Charge transfer with five strictly correlated electrons on 9 sites of a square lattice

A finite lattice model has five electrons, at most one per site. The sites are A (0,0), B (1,0), C (3,0), D (4,0), E (3,1), F (4,1), G (3,2), H (4,2), J (4,3):

  A B   C D
        E F
        G H
          J

The Coulomb pair energy 60/r is rounded to w = 60, 42, 30, 27, 21, 20, 19, 17, 15, 15, 14, 13, 12 at squared distances r² = 1, 2, 4, 5, 8, 9, 10, 13, 16, 17, 18, 20, 25. For 0 ≤ x ≤ 0.8 the mean occupations are ρ = A x, B 0.2 + x, C 0.9 − x, D 0.6, E 1 − x, F 0.9 − x, G 0.8, H 0.5, J 0.1 + x. A plan is a mixture of configurations (lists of occupied sites) with these means, and V(x) is the least mean repulsion of any plan.

The pair energies are
   B  C  D  E  F  G  H  J
A 60 20 15 19 15 17 13 12
B    30 20 27 19 21 17 14
C       60 60 42 30 27 19
D          42 60 27 30 20
E             60 60 42 27
F                42 60 30
G                   60 42
H                      60

Lower bounds. For a potential u on the sites, let c be the least of repulsion minus summed u over the 126 configurations. Averaging over a plan gives V(x) ≥ c + Σ u_i ρ_i(x), a line of slope u_A + u_B + u_J − u_C − u_E − u_F. Each u below is optimal at the stated x, and a configuration that attains c is in brackets.
1. At x = 0, u = (0, 26, 131, 124, 169, 169, 125, 124, 53) has c = 358 − 593 = −235 (ACEFH) and Σuρ = 685.9 − 390x, so V ≥ 450.9 − 390x.
2. At x = 0.8, u = (0, 20, 17, 8, 52, 32, 64, 63, 31) has c = 280 − 155 = 125 (ABDGH) and Σuρ = 190.7 − 50x, so V ≥ 315.7 − 50x.
3. Lines 1 and 2 cross at x ≈ 0.40, where u = (0, 21, 110, 104, 143, 134, 107, 102, 48) has c = 328 − 459 = −131 (ACDEH) and Σuρ = 570.6 − 318x, so V ≥ 439.6 − 318x.
4. Lines 1 and 3 cross at x ≈ 0.16, where u = (0, 26, 118, 109, 149, 142, 113, 110, 51) has c = 358 − 519 = −161 (ACEFH) and Σuρ = 604.1 − 332x, so V ≥ 443.1 − 332x.
5. Lines 2 and 3 cross at x ≈ 0.46, where u = (0, 20, 58, 64, 84, 79, 60, 59, 14) has c = 285 − 227 = 58 (ABDEH) and Σuρ = 328.6 − 187x, so V ≥ 386.6 − 187x.
6. Lines 1 and 4 cross at x ≈ 0.13, where u = (0, 26, 129, 116, 156, 156, 120, 113, 47) has c = 365 − 561 = −196 (ACEFG) and Σuρ = 644.5 − 368x, so V ≥ 448.5 − 368x.
7. Lines 3 and 4 cross at x = 0.25, where u = (0, 22, 114, 105, 145, 135, 110, 103, 47) has c = 328 − 467 = −139 (ACDEH) and Σuρ = 580.7 − 325x, so V ≥ 441.7 − 325x.
8. Lines 3 and 5 cross at x ≈ 0.40, where u = (0, 21, 64, 65, 90, 80, 61, 60, 14) has c = 285 − 236 = 49 (ABDEH) and Σuρ = 343 − 199x, so V ≥ 392 − 199x.
9. Lines 2 and 5 cross at x ≈ 0.52, where u = (0, 20, 24, 9, 65, 39, 60, 59, 14) has c = 295 − 163 = 132 (ABCGH) and Σuρ = 210 − 94x, so V ≥ 342 − 94x.
10. Lines 1 and 6 cross at x ≈ 0.11, where u = (0, 26, 131, 118, 158, 158, 120, 113, 47) has c = 365 − 567 = −202 (ACEFG) and Σuρ = 651.3 − 374x, so V ≥ 449.3 − 374x.
11. Lines 3 and 7 cross at x = 0.3, where u = (0, 21, 111, 104, 144, 134, 108, 102, 48) has c = 328 − 461 = −133 (ACDEH) and Σuρ = 573.3 − 320x, so V ≥ 440.3 − 320x.
12. Lines 5 and 9 cross at x ≈ 0.48, where u = (0, 20, 39, 45, 65, 60, 60, 59, 14) has c = 285 − 189 = 96 (ABDEH) and Σuρ = 264 − 130x, so V ≥ 360 − 130x.
13. Lines 2 and 9 cross at x ≈ 0.60, where u = (0, 20, 23, 8, 64, 38, 59, 58, 14) has c = 295 − 160 = 135 (ABCGH) and Σuρ = 205.3 − 91x, so V ≥ 340.3 − 91x.
14. Lines 7 and 11 cross at x = 0.28, where u = (0, 21, 112, 104, 144, 134, 109, 102, 47) has c = 328 − 462 = −134 (ACDEH) and Σuρ = 574.9 − 322x, so V ≥ 440.9 − 322x.

Upper bounds. At both ends, and wherever the highest line changes, a plan attains it:
x = 0: 0.4 CDEFG + 0.2 CEFGH + 0.1 BCEFH + 0.1 BDEFH + 0.1 CDEGH + 0.1 CEFGJ costs 0.4·483 + 0.2·483 + 0.1·384 + 0.1·377 + 0.1·438 + 0.1·412 = 450.9.
Lines 1 and 10, x = 1.6/16 = 0.1: 0.2 BDEFG + 0.2 CDEGH + 0.2 CEFGJ + 0.1 ACEFH + 0.1 BCEFH + 0.1 CDEFG + 0.1 CDFGH costs 0.2·378 + 0.2·438 + 0.2·412 + 0.1·358 + 0.1·384 + 0.1·483 + 0.1·438 = 411.9.
Lines 10 and 6, x = 0.8/6 = 2/15: 7/30 BDEFG + 7/30 CDEGH + 0.2 CEFGJ + 2/15 ACEFH + 1/15 BCEFH + 1/15 CDFGH + 1/30 BCDFG + 1/30 CDFGJ costs (7/30)·378 + (7/30)·438 + 0.2·412 + (2/15)·358 + (1/15)·384 + (1/15)·438 + (1/30)·351 + (1/30)·372 = 11983/30.
Lines 6 and 4, x = 5.4/36 = 0.15: 0.25 BDEFG + 0.25 CDEGH + 0.15 ACEFH + 0.15 CEFGJ + 0.1 CDFGJ + 0.05 BCEFH + 0.05 BCFGH costs 0.25·378 + 0.25·438 + 0.15·358 + 0.15·412 + 0.1·372 + 0.05·384 + 0.05·348 = 393.3.
Lines 4 and 7, x = 1.4/7 = 0.2: 0.2 ACEFH + 0.2 BDEFG + 0.2 CDEGH + 0.1 BCFGJ + 0.1 BDEGH + 0.1 CDFGJ + 0.1 CEFGJ costs 0.2·358 + 0.2·378 + 0.2·438 + 0.1·289 + 0.1·346 + 0.1·372 + 0.1·412 = 376.7.
Lines 7 and 14, x = 0.8/3 = 4/15: 0.3 BDEGH + 1/6 CDFGJ + 2/15 ACEFH + 0.1 BCFGJ + 0.1 CEFGJ + 1/15 ACDEH + 1/15 ACEFG + 1/15 BDEFG costs 0.3·346 + (1/6)·372 + (2/15)·358 + 0.1·289 + 0.1·412 + (1/15)·328 + (1/15)·365 + (1/15)·378 = 10651/30.
Lines 14 and 11, x = 0.6/2 = 0.3: 0.3 BDEGH + 0.2 BCFGJ + 0.1 ACDEH + 0.1 ACEFH + 0.1 ADEFG + 0.1 CDFGJ + 0.1 CEFGJ costs 0.3·346 + 0.2·289 + 0.1·328 + 0.1·358 + 0.1·357 + 0.1·372 + 0.1·412 = 344.3.
Lines 11 and 3, x = 0.7/2 = 0.35: 0.3 BDEGH + 0.25 BCFGJ + 0.1 ACEFJ + 0.1 ADEGH + 0.1 CDFGJ + 0.05 ACDEH + 0.05 ACEFH + 0.05 ADEFG costs 0.3·346 + 0.25·289 + 0.1·304 + 0.1·325 + 0.1·372 + 0.05·328 + 0.05·358 + 0.05·357 = 328.3.
Lines 3 and 8, x = 47.6/119 = 0.4: 0.4 BCFGJ + 0.3 ADEGH + 0.1 ACDEH + 0.1 BDEFJ + 0.1 BDEGH costs 0.4·289 + 0.3·325 + 0.1·328 + 0.1·319 + 0.1·346 = 312.4.
Lines 8 and 5, x = 5.4/12 = 0.45: 0.4 BCFGJ + 0.3 ADEGH + 0.1 ABDEH + 0.05 ACDGH + 0.05 BDEFJ + 0.05 BDEGJ + 0.05 BDEHJ costs 0.4·289 + 0.3·325 + 0.1·285 + 0.05·299 + 0.05·319 + 0.05·300 + 0.05·299 = 302.45.
Lines 5 and 12, x = 26.6/57 = 7/15: 11/30 BCFGJ + 4/15 ADEGH + 2/15 ABDEH + 1/15 BDEGJ + 1/15 BDEHJ + 1/30 ACDGH + 1/30 ACFGJ + 1/30 BDFGJ costs (11/30)·289 + (4/15)·325 + (2/15)·285 + (1/15)·300 + (1/15)·299 + (1/30)·299 + (1/30)·269 + (1/30)·295 = 898/3.
Lines 12 and 9, x = 18/36 = 0.5: 0.3 BCFGJ + 0.2 ADEGH + 0.1 ABDEH + 0.1 ABDGH + 0.1 ACFGJ + 0.1 BDEGJ + 0.1 BDEHJ costs 0.3·289 + 0.2·325 + 0.1·285 + 0.1·280 + 0.1·269 + 0.1·300 + 0.1·299 = 295.
Lines 9 and 13, x = 1.7/3 = 17/30: 7/30 ABDGH + 7/30 ACFGJ + 1/6 BDEGJ + 1/6 BDEHJ + 0.1 BCFGJ + 1/15 ABEGH + 1/30 ABDEH costs (7/30)·280 + (7/30)·269 + (1/6)·300 + (1/6)·299 + 0.1·289 + (1/15)·336 + (1/30)·285 = 4331/15.
Lines 13 and 2, x = 24.6/41 = 0.6: 0.3 ABDGH + 0.2 ACFGJ + 0.2 BDEGJ + 0.1 ABEHJ + 0.1 BCFGJ + 0.1 BDEHJ costs 0.3·280 + 0.2·269 + 0.2·300 + 0.1·291 + 0.1·289 + 0.1·299 = 285.7.
x = 0.8: 0.4 ABDGJ + 0.2 ABEHJ + 0.1 ABDGH + 0.1 ABFGJ + 0.1 BCGHJ + 0.1 BDGHJ costs 0.4·248 + 0.2·291 + 0.1·280 + 0.1·272 + 0.1·320 + 0.1·311 = 275.7.
Mixing neighbouring plans attains it in between, so V is exact throughout. Its greatest sag below its end-to-end chord is 50.9, and relative to that the largest gap was 34% with 2 lines, 15% with 3 or 4, 6.9% with 5 to 8, 1.4% with 9 to 11, 0.18% with 12 and 0.079% with 13.

At a kink two potentials are optimal, so their difference stops a combination of counts n from fluctuating:
x | slope | in every optimal plan
0.1 | −390 → −374 | 11n(ABC) + 6n(G) + 5n(DJ) = 22, and also n(ABCG) = 2
2/15 | −374 → −368 | n(CDEF) = 3
0.15 | −368 → −332 | 11n(J) + 7n(AB) + 4n(H) − 4n(C) − 7n(F) = 0
0.2 | −332 → −325 | 4n(A) + n(G) − 3n(FH) = −2, and also n(AG) = 1
4/15 | −325 → −322 | n(AJ) − n(C) = 0
0.3 | −322 → −320 | n(J) − n(CG) = −1
0.35 | −320 → −318 | n(CEG) = 2
0.4 | −318 → −199 | 46n(AB) + 12n(J) + 7n(D) + 4n(H) − 7n(E) − 8n(F) = 50, and also n(AB) = 1
0.45 | −199 → −187 | n(AJ) − 5n(CE) = −4
7/15 | −187 → −130 | n(CDEF) = 2
0.5 | −130 → −94 | 12n(D) + 7n(F) + 5n(C) = 12, and also n(CD) = 1
17/30 | −94 → −91 | n(ABJ) = 2
0.6 | −91 → −50 | 17n(J) + 5n(GH) − 6n(CF) − 12n(E) = 10, and also n(GHJ) = 2
For any bias b between −318 and −199, V(x) − bx is least at x = 0.4.